Sturmian bounds for BeH₆⁹⁺ as a piece of the diamond lattice

Nuclei 1–7, of charges 1, 1, 1, 4, 1, 1, 1, are fixed at (0,2,0), (1,1,1), (2,0,0), (2,2,2), (3,3,1), (4,4,2) and (5,5,1), in units of 0.6/√3. An electron in ℝ³, at distances r₁, …, r₇ from them, has H = −½Δ − 1/r₁ − 1/r₂ − 1/r₃ − 4/r₄ − 1/r₅ − 1/r₆ − 1/r₇ in atomic units. We enclose its ground energy E.

Bounds are rounded outwards (lower ones down, upper ones up), and the ratios Mv/v up for E's lower bound and down for its upper one. Gaps and percentages of −E come from the printed bounds.

The point group Cs makes the sites within {1,3} equivalent. The table gives the distances Rᵢⱼ, the potential of the other charges Zⱼ, and ⟨H⟩ (rounded up) in each nucleus's own 1s orbital. Distances, overlaps and matrices are shown rounded, but used unrounded.
site | to 1 | to 2 | to 3 | to 4 | to 5 | to 6 | to 7 | Σ Zⱼ/Rᵢⱼ | 1s energy
1 | 0 | 0.6 | 0.980 | 0.980 | 1.15 | 1.70 | 2.05 | 8.72 | −6.72
2 | 0.6 | 0 | 0.6 | 0.6 | 0.980 | 1.51 | 1.96 | 12.2 | −7.47
4 | 0.980 | 0.6 | 0.980 | 0 | 0.6 | 0.980 | 1.51 | 7.06 | −14.9
5 | 1.15 | 0.980 | 1.15 | 0.6 | 0 | 0.6 | 0.980 | 12.1 | −7.65
6 | 1.70 | 1.51 | 1.70 | 0.980 | 0.6 | 0 | 0.6 | 9.26 | −6.82
7 | 2.05 | 1.96 | 2.05 | 1.51 | 0.980 | 0.6 | 0 | 6.82 | −5.83
Site 4 gives E ≤ −14.9, and merging all 10 units of charge gives E ≥ −50.

In the inner product of −½Δ + k²/2, k/rᵢ = Σₙ Pᵢₙ/n, where Pᵢₙ projects on the n² Sturmians of shell n about site i (hydrogen orbitals, all with exponent k). So H ≥ −k²/2 exactly when K = Σ ZᵢPᵢₙ/n is at most k (Birman–Schwinger). Past shell N, replacing 1/n by 1/(N+1) raises K and gives a lower bound on E, while replacing it by 0 gives an upper bound. As Σₙ Pᵢₙ = 1, either leaves a finite matrix.

For N = 1, K ≤ 5 + ½Σ ZᵢPᵢ₁, and that sum's nonzero eigenvalues are those of Mᵢⱼ = S(Rᵢⱼ)Zⱼ, with the overlap S(R) = (1+kR)e^(−kR). For a positive v, the top one lies between the least and greatest (Mv)ᵢ/vᵢ (Collatz–Wielandt). At k = 7.1, S(0.6) = 0.074, S(0.980) = 0.0076, S(1.15) = 0.0026 and the rest are under 0.0005. Here are M, with its columns summed over equivalent sites, and a v:
M | 1,3 | 2 | 4 | 5 | 6 | 7 | v | Mv/v
1 | 1.008 | 0.074 | 0.030 | 0.003 | <0.001 | <0.001 | 1 | 1.115
2 | 0.149 | 1 | 0.297 | 0.008 | <0.001 | <0.001 | 1 | 1.454
4 | 0.015 | 0.074 | 4 | 0.074 | 0.008 | <0.001 | 1 | 4.172
5 | 0.005 | 0.008 | 0.297 | 1 | 0.074 | 0.008 | 1 | 1.392
6 | <0.001 | <0.001 | 0.030 | 0.074 | 1 | 0.074 | 1 | 1.180
7 | <0.001 | <0.001 | 0.001 | 0.008 | 0.074 | 1 | 1 | 1.083
So K ≤ 5 + 4.172/2 ≤ 7.1, and E ≥ −25.205.
For the upper bound, K ≥ Σ ZᵢPᵢ₁. At k = 4.2, S(0.6) = 0.283, S(0.980) = 0.083, S(1.15) = 0.047, S(1.51) = 0.013, S(1.70) = 0.0065, S(1.96) = 0.0025 and S(2.05) = 0.0018. Here are M, with its columns summed over equivalent sites, and a v:
M | 1,3 | 2 | 4 | 5 | 6 | 7 | v | Mv/v
1 | 1.083 | 0.283 | 0.334 | 0.047 | 0.007 | 0.002 | 1 | 4.751
2 | 0.566 | 1 | 1.133 | 0.083 | 0.013 | 0.002 | 3 | 4.297
4 | 0.167 | 0.283 | 4 | 0.283 | 0.083 | 0.013 | 8 | 4.243
5 | 0.093 | 0.083 | 1.133 | 1 | 0.283 | 0.083 | 3 | 4.230
6 | 0.013 | 0.013 | 0.334 | 0.283 | 1 | 0.283 | 1 | 4.573
7 | 0.004 | 0.002 | 0.052 | 0.083 | 0.283 | 1 | 0 | –
So K reaches 4.230 ≥ 4.2, and E ≤ −8.82.

More shells, with k tuned, give these bounds in interval arithmetic. Only functions invariant under Cs are needed, as the ground state is positive.
N | functions | tail 10/(N+1) | lower | upper | gap/(−E) | time
1 | 6 | 5 | −24.6 | −8.9 | 104% | 60 ms
2 | 25 | 10/3 | −18.6 | −11.0 | 51% | 40 ms
3 | 64 | 5/2 | −16.6 | −12.8 | 25% | 70 ms
4 | 130 | 2 | −15.8 | −13.8 | 13% | 80 ms
6 | 371 | 10/7 | −15.36 | −14.71 | 4.3% | 0.3 s
8 | 804 | 10/9 | −15.24 | −14.93 | 2.1% | 1.9 s
11 | 1936 | 5/6 | −15.18 | −15.04 | 0.93% | 11 s
From N = 6 to 11 the gap falls like N^−2.5. The upper bound passes site 4's −14.9 by N = 8. An uncertified Ritz calculation in 355 Gaussians gives −15.12.

A cut only misprices the weight beyond it. Here, uncertified, are the N = 11 trial state's weights ⟨Pᵢₙ⟩ in percent, the Gaussians' ⟨1/rᵢ⟩ = −∂E/∂Zᵢ, and the same derivative of the N = 2 lower bound.
site | n=1 | 2 | 3 | 4 | 5 | 6 | 7 | 8 | n>8 | ⟨1/rᵢ⟩ | at N=2
1 | 0.8 | 6.8 | 23.7 | 31.2 | 14.8 | 6.7 | 4.0 | 2.6 | 9.4 | 1.06 | 1.92
2 | 9.1 | 31.8 | 34.8 | 11.2 | 4.6 | 2.2 | 1.4 | 1.0 | 3.9 | 1.72 | 2.17
4 | 88.1 | 11.0 | 0.8 | 0.1 | <0.1 | <0.1 | <0.1 | <0.1 | <0.1 | 3.99 | 5.67
5 | 9.2 | 32.4 | 35.1 | 10.3 | 4.5 | 2.2 | 1.4 | 1.0 | 3.9 | 1.73 | 2.17
6 | 0.7 | 5.8 | 21.4 | 31.2 | 17.2 | 7.3 | 4.3 | 2.7 | 9.4 | 1.03 | 1.92
7 | <0.1 | 0.3 | 2.4 | 10.2 | 22.1 | 22.9 | 12.0 | 7.4 | 22.7 | 0.673 | 1.90
So ⟨−½Δ⟩ ≈ −15.12 + 2×1.06 + 1.72 + 4×3.99 + 1.73 + 1.03 + 0.673 ≈ 8.1. Cutting only some sites from 8 shells to 2 drops the lower bound from −15.24 to −16.20 for {1,3} (6.4% of −E), −16.00 for {7} (5.1%), −15.71 for {6} (3.1%), −15.42 for {2} (1.2%), −15.41 for {5} (1.1%) and −15.24 for {4} (the same to these digits).